Anharmonic zero-point energy of PNO

In dimensionless normal coordinates q ∈ ℝ⁴, without rotational and Coriolis terms, model PNO by H = Σωᵢ(pᵢ² + qᵢ²)/2 + V₃ + V₄ + 0.3Σqᵢ⁶, with pᵢ = −i∂ᵢ. In cm⁻¹, ω₁ = 1825 (N–O stretch), ω₂ = 918 (N–P stretch), ω₃ = 491 (bend) and ω₄ = 491 (bend), and

V₃ = −67q₁³ − 157q₁²q₂ + 31q₁q₂² + 62(q₁q₃² + q₁q₄²) − 31q₂³ + 38(q₂q₃² + q₂q₄²),
V₄ = 6.9q₁⁴ + 11q₁²q₂² − 25(q₁²q₃² + q₁²q₄²) + 1.4q₂⁴ − 5.4(q₂²q₃² + q₂²q₄²) + 2.1(q₃⁴ + q₄⁴) + 4.2q₃²q₄².

These are the leading terms, rounded, of a fit to B3LYP/def2-TZVPP gradients, and the sextic wall is added by hand. Bound the lowest eigenvalue E. All claims are about this model, not about experiment.

Bounds, including any figure marked "at least", are rounded outwards (lower ones down, upper ones up), and the threshold for t is rounded up. Widths and percentages come from the printed numbers.

The wall is needed. Without it, the potential along q = t(0, −1, 1, 0) is 704.5t² − 7t³ − 1.9t⁴, negative beyond t = 17.6, so a wave packet moved out there has arbitrarily low energy.

The harmonic ground state has energy 1862.5, plus ¾(6.9 + 1.4 + 4.2) + ¼(11 − 50 − 10.8 + 4.2) = −2.025 from V₄ and 2.25 from the wall. So E ≤ 1862.725. At second order, V₃'s mean slopes lower this by 23²/3650 + 87²/1836 = 4.2675, and its three-quantum states by 3.3560 (1.3490 from q₁²q₂). The result, 1855.1015, is no bound.

For polynomials Wᵢ(q), ‖(∂ᵢ + Wᵢ)ψ‖² ≥ 0 says that pᵢ² ≥ ∂ᵢWᵢ − Wᵢ². So E ≥ L if the potential plus Σωᵢ(∂ᵢWᵢ − Wᵢ²)/2 − L is a sum of squares. A semidefinite program finds W and Gram matrices of sizes 16, 8, 8 and 3, which are then made exact and checked. The slack is the distance from L to the best upper bound, 1855.09, relative to the 7.64 by which the harmonic state lies above that.

terms in Wᵢ | coefficients | L | slack | time
linear | 8 | 1327.9 | 6900% | 100 ms
linear, and qᵢ², qᵢ³ | 14 | 1706.8 | 1940% | 100 ms
any quadratic (without qᵢ³) | 22 | 1663.6 | 2510% | 200 ms
cubic in qᵢ and one other mode | 42 | 1853.5 | 21% | 200 ms
any cubic | 48 | 1853.8 | 17% | 200 ms

Ritz's method gives E ≤ 1858.51 with up to 2 quanta (15 states), 1855.11 with up to 4 quanta (70 states), 1855.10 with up to 6 quanta (210 states) and 1855.09 with up to 14 quanta (3060 states).

The last certificate's largest terms are

W₁ ≈ 0.995q₁ − 0.069q₁q₂ − 0.037q₁² + 0.024q₃² + 0.024q₄²
W₂ ≈ 1.001q₂ − 0.079 − 0.034q₁² − 0.033q₂² + 0.02q₁q₂
W₃ ≈ 0.997q₃ + 0.044q₂q₃ + 0.038q₁q₃ − 0.028q₁²q₃ + 0.005q₃³
W₄ ≈ 0.997q₄ + 0.044q₂q₄ + 0.038q₁q₄ − 0.028q₁²q₄ + 0.005q₄³

To first order, −157q₁²q₂ calls for 2·(−157)/4568 = −0.069 as the coefficient of q₁q₂ in W₁; the optimum has −0.069. The dual program is a relaxation: it minimizes the energy over moments of q that obey just these inequalities. The next table gives the fall in L when one Wᵢ alone is kept linear, and uncertified moments for linear W / cubic W / the best Ritz state.

mode | loss | ⟨q⟩ | ⟨q²⟩ | ⟨q⁴⟩
1 (1825) | 130 | −0.046 / 0.013 / 0.012 | 0.857 / 0.509 / 0.508 | 17.57 / 0.77 / 0.78
2 (918) | 27 | 0.071 / 0.095 / 0.095 | 0.669 / 0.514 / 0.513 | 9.11 / 0.78 / 0.79
3 (491) | 0.91 | 0 | 0.596 / 0.504 / 0.502 | 15.09 / 0.77 / 0.75
4 (491) | 0.91 | 0 | 0.596 / 0.504 / 0.502 | 15.09 / 0.77 / 0.75

Of the first row's slack, the second row (one-mode terms) removes 72%, and the fourth (those and pairs of modes) 99.70%. For this model of PNO, 1853.8 ≤ E ≤ 1855.09, a width of 0.070% of E. The harmonic value 1862.5 is too high by at least 7.4, and the second-order one is too high by at least 0.011. With the wall raised from 0.3, the same methods give [1856.7, 1859.7] (width 3.0) at 0.9 and [1866.1, 1874.3] (width 8.2) at 3.

Gaps and ratios use the printed bounds unless stated. Intermediate decimals and uncertified values are each rounded from full precision. The final lower bound is the row 'any cubic', and needs its whole certificate, not just the terms printed.